The zero-point energy of springs on an infinite decorated chain of three sites per cell

Each site has a position x and a momentum p = −i∂/∂x. H is the sum of h over all shifts of the site numbers by multiples of 3. Enclose the ground-state energy per cell, e₀, for
  (a) 2h = p₁² + p₂² + p₃² + 3x₁² + x₂² + 2x₃² + (x₁ − x₂)² + 2(x₁ − x₃)² + (x₂ − x₆)² + (x₃ − x₄)² + (x₃ − x₆)²
  (b) 2h = p₁² + p₂² + p₃² + 4x₁² + 4x₂² + 2x₃² + (x₁ − x₂)² + 4(x₁ − x₃)² + 3(x₂ − x₆)² + (x₃ − x₄)² + 4(x₃ − x₆)²

Bounds are rounded outwards (lower ones down, upper ones up), and the rounded matrix W has its diagonal lowered where the proof needs it. Percentages come from the rounded numbers as printed.

(a) The potential is xᵀKx/2, with K = {K₁₁ = 7, K₁₂ = −1, K₁₃ = −2, K₂₂ = 3, K₂₆ = −1, K₃₃ = 8, K₃₄ = −1, K₃₆ = −1}, symmetric and periodic, with traces taken per cell. Dropping the springs gives e₀ ≥ 1/2 + √2/2 + √3/2 ≥ 2.0731, and a product of Gaussians gives e₀ ≤ ½Σ√Kᵢᵢ = √2 + √3/2 + √7/2 ≤ 3.6032. The exact answer is ½ tr √K, so let W be a rounded, symmetric √K. With A = ∇ + Wx and R = K − W², 2H = A†·A + ΣWᵢᵢ + xᵀRx. If R is diagonally dominant then R ⪰ 0, and ½ tr W is a lower bound. The energy of the state exp(−xᵀWx/2) exceeds that by ¼ tr(RW⁻¹), which is at most (tr R)/(4w) if W ⪰ w > 0.

Take W = {W₁₁ = 2.4, W₁₂ = −0.2, W₁₃ = −0.4, W₂₂ = 1.4, W₂₆ = −0.2, W₃₃ = 2.6, W₃₄ = −0.2, W₃₆ = −0.2}.
Then R = {R₁₁ = 1, R₁₂ = −0.24, R₁₃ = −0.04, R₁₄ = −0.08, R₁₆ = −0.12, R₂₂ = 0.96, R₂₃ = −0.12, R₂₄ = −0.08, R₂₆ = −0.2, R₂₇ = −0.04, R₂₉ = −0.04, R₃₃ = 0.92, R₃₄ = −0.08, R₃₅ = −0.04, R₃₆ = −0.04, R₃₇ = −0.04, R₃₉ = −0.04}, whose diagonal dominates by 0.2, 0.2, 0.08. So e₀ ≥ 3.2. Gershgorin's discs give w = 1, and e₀ ≤ 3.2 + 2.88/(4·1) = 3.92, which does not improve on the earlier upper bound.

Take W = {W₁₁ = 2.45, W₁₂ = −0.25, W₁₃ = −0.4, W₁₆ = −0.05, W₂₂ = 1.55, W₂₃ = −0.05, W₂₆ = −0.25, W₃₃ = 2.6, W₃₄ = −0.2, W₃₆ = −0.2}.
Then R = {R₁₁ = 0.7325, R₁₂ = −0.0325, R₁₃ = −0.0425, R₁₄ = −0.1, R₁₅ = −0.0025, R₁₆ = 0.11, R₁₇ = −0.01, R₁₉ = −0.01, R₂₂ = 0.47, R₂₃ = 0.0575, R₂₄ = −0.11, R₂₅ = −0.0125, R₂₆ = 0.015, R₂₇ = −0.05, R₂₉ = −0.05, R₃₃ = 0.8925, R₃₄ = −0.07, R₃₅ = −0.06, R₃₆ = −0.0725, R₃₇ = −0.04, R₃₉ = −0.05}, whose diagonal dominates by 0.045, 0.0675, 0.1925. So e₀ ≥ 3.3. Gershgorin's discs give w = 1, and e₀ ≤ 3.3 + 2.095/(4·1) = 3059/800 ≤ 3.8238, which does not improve on the earlier upper bound.

Hence 3.3 ≤ e₀ ≤ 3.6032, a gap of 20% of the upper bound on what the springs add (3.6032 − 2.0731 = 1.5301). Numerically (uncertified) e₀ ≈ 3.5343, so the lower bound has 77% of the slack.

(b) Now K = {K₁₁ = 10, K₁₂ = −1, K₁₃ = −4, K₂₂ = 8, K₂₆ = −3, K₃₃ = 18, K₃₄ = −1, K₃₆ = −4}. Without springs, e₀ ≥ 2 + √2/2 ≥ 2.7071, and a product of Gaussians gives e₀ ≤ ½Σ√Kᵢᵢ = 5√2/2 + √10/2 ≤ 5.1167.

Keeping only the diagonal and the bonds, take W = {W₁₁ = 2.8, W₁₂ = −0.2, W₁₃ = −0.6, W₂₂ = 2.5, W₂₆ = −0.4, W₃₃ = 3.7, W₃₄ = −0.2, W₃₆ = −0.5}.
Then R = {R₁₁ = 1.72, R₁₂ = 0.06, R₁₃ = −0.2, R₁₄ = −0.12, R₁₆ = −0.38, R₂₂ = 1.55, R₂₃ = −0.32, R₂₄ = −0.24, R₂₆ = −0.52, R₂₇ = −0.08, R₂₉ = −0.2, R₃₃ = 3.25, R₃₅ = −0.04, R₃₆ = −0.42, R₃₇ = −0.1, R₃₉ = −0.25}, whose diagonal dominates by 0.42, 0.09, 0.15. So e₀ ≥ 4.5. Gershgorin's discs give w = 1.5, and e₀ ≤ 4.5 + 6.52/(4·1.5) = 419/75 ≤ 5.5867, which does not improve on the earlier upper bound.

Keeping only the entries with |i − j| ≤ 6, take W = {W₁₁ = 2.9, W₁₂ = −0.2, W₁₃ = −0.6, W₁₆ = −0.05, W₂₂ = 2.65, W₂₃ = −0.05, W₂₄ = −0.05, W₂₆ = −0.45, W₃₃ = 3.85, W₃₄ = −0.2, W₃₆ = −0.5, W₃₉ = −0.05}.
Then R = {R₁₁ = 1.145, R₁₂ = 0.0575, R₁₃ = −0.1075, R₁₄ = −0.16, R₁₅ = −0.0025, R₁₆ = −0.0625, R₁₇ = −0.01, R₁₉ = −0.055, R₁,₁₂ = −0.0025, R₂₂ = 0.73, R₂₃ = −0.03, R₂₄ = −0.0025, R₂₅ = −0.0325, R₂₆ = −0.14, R₂₇ = −0.09, R₂₉ = −0.23, R₂,₁₂ = −0.0225, R₃₃ = 2.065, R₃₄ = 0.045, R₃₅ = −0.0875, R₃₆ = −0.3725, R₃₇ = −0.13, R₃₈ = −0.0025, R₃₉ = 0.125, R₃,₁₀ = −0.01, R₃,₁₂ = −0.05, R₃,₁₅ = −0.0025}, whose diagonal dominates by 0.24, 0, 0.04. So e₀ ≥ 4.7. Gershgorin's discs give w = 1.4, and e₀ ≤ 4.7 + 3.94/(4·1.4) = 1513/280 ≤ 5.4036, which does not improve on the earlier upper bound.

Hence 4.7 ≤ e₀ ≤ 5.1167, a gap of 17% of the upper bound on what the springs add (5.1167 − 2.7071 = 2.4096). Numerically e₀ ≈ 4.9965, so the lower bound has 71% of the slack.